Three electrons on a sphere around a monopole

Three electrons move on a continuous sphere of radius R = 2 bohr, pierced evenly by four flux quanta (all Landau levels, no Zeeman term). In units of R and ħ²/mR², and with kinetic momenta π, H = Σ½πᵢ² + ΣV over three pairs, with V = 2/r along the chord r. E is the lowest level with S = 3/2, L = 3.

Bounds are rounded outwards (lower ones down, upper ones up). Gaps come from the printed numbers.

Shells l = 2, 3, 4, 5, … have energies 1, 4, 8, 13, … This symmetry first occurs in the configuration (2)³, and has 1, 2, 3, 2, 1, 5, 1, … multiplets at kinetic energies 3, 6, 9, 10, 12, 13, 15, … So r ≤ 2 gives E ≥ 3 + 3 × 1 = 6.

In Legendre polynomials 1/r = ΣPₖ and r = 4/3 − (4/5)P₁ − (4/21)P₂ − (4/45)P₃ − (4/77)P₄ − … By exchange symmetry and angular momentum J, that state and the first of some other symmetries have these numbers of pairs.
pair | J | ⟨1/r⟩ = ⟨P₀⟩ + ⟨P₁⟩ + … | ⟨r⟩ | S = 3/2, L = 3 | S = 1/2, L = 3 | S = 1/2, L = 4 | S = 3/2, L = 1
(2)², antisymmetric | 1 | 1 − 5/9 + 1/7 + 0 − 1/189 = 110/189 | 520/297 | 3/5 | 6/5 | 0 | 8/5
(2)², antisymmetric | 3 | 1 + 0 − 8/49 − 5/196 − 1/1764 = 715/882 | 2210/1617 | 12/5 | 3/10 | 3/2 | 7/5
(2)², symmetric | 2 | 1 − 1/3 − 3/49 + 2/49 + 1/441 = 286/441 | 2600/1617 | 0 | 3/7 | 5/7 | 0
(2)², symmetric | 4 | 1 + 4/9 + 4/49 + 1/196 + 1/15876 ≈ 1.5312 | 0.96177 | 0 | 15/14 | 11/14 | 0
For S = 3/2, L = 3, first order is 3 + 2 × (0.3492 + 1.9456), so E ≤ 7.590. Bazley's V ≥ Π(ΠV⁻¹Π)⁻¹Π, with Π projecting on this configuration, puts 1/⟨r⟩ for ⟨1/r⟩, giving 3 + 2 × (0.3427 + 1.7560) ≈ 7.197, but the untouched levels start at 6, so only that much is proved.

Projecting V + c on all products under a kinetic cut leaves the others above cut − 3c. For example 1/(V + 14.5) ≈ 0.0613 − 0.00587P₁ − 0.00475P₂ − 0.00397P₃ − … Against Rayleigh–Ritz there, relative to the Coulomb shift 4.43:
cut | multiplets | c | lower | upper | gap | time
10 | 6 | 0.8 | 7.397 | 7.451 | 1.2% | 20 ms
16 | 15 | 2.8 | 7.419 | 7.438 | 0.43% | 30 ms
24 | 36 | 5.5 | 7.4276 | 7.4336 | 0.14% | 80 ms
34 | 74 | 8.8 | 7.4299 | 7.4326 | 0.061% | 0.23 s
51 | 157 | 14.5 | 7.4309 | 7.4323 | 0.032% | 2.1 s
At the last cut c = 0 would give 7.4283. Altogether 7.4309 ≤ E ≤ 7.4323. In the trial state's main configurations, the projected (and trial) state has weight 0.965 (0.964) in (2)³, 0.030 (0.030) in (2)²(3) and 0.004 (0.004) in (2)(3)², and its pairs average P₁ ≈ −0.192 (−0.192), P₂ ≈ −0.095 (−0.095) and P₃ ≈ −0.004 (−0.004).

The same method encloses those other symmetries' lowest levels.
symmetry | first in | first order | lowest level | against E
S = 1/2, L = 3 | (2)³ | 3 + 2 × (0.6984 + 0.2432 + 0.2779 + 1.6406) ≈ 8.720 | [7.950, 7.994] | 0.5177 to 0.5631 above
S = 1/2, L = 4 | (2)³ | 3 + 2 × (1.2160 + 0.4632 + 1.2031) ≈ 8.765 | [8.039, 8.067] | 0.6067 to 0.6361 above
S = 3/2, L = 1 | (2)³ | 3 + 2 × (0.9312 + 1.1349) ≈ 7.132 | [7.0606, 7.0622] | 0.3687 to 0.3717 below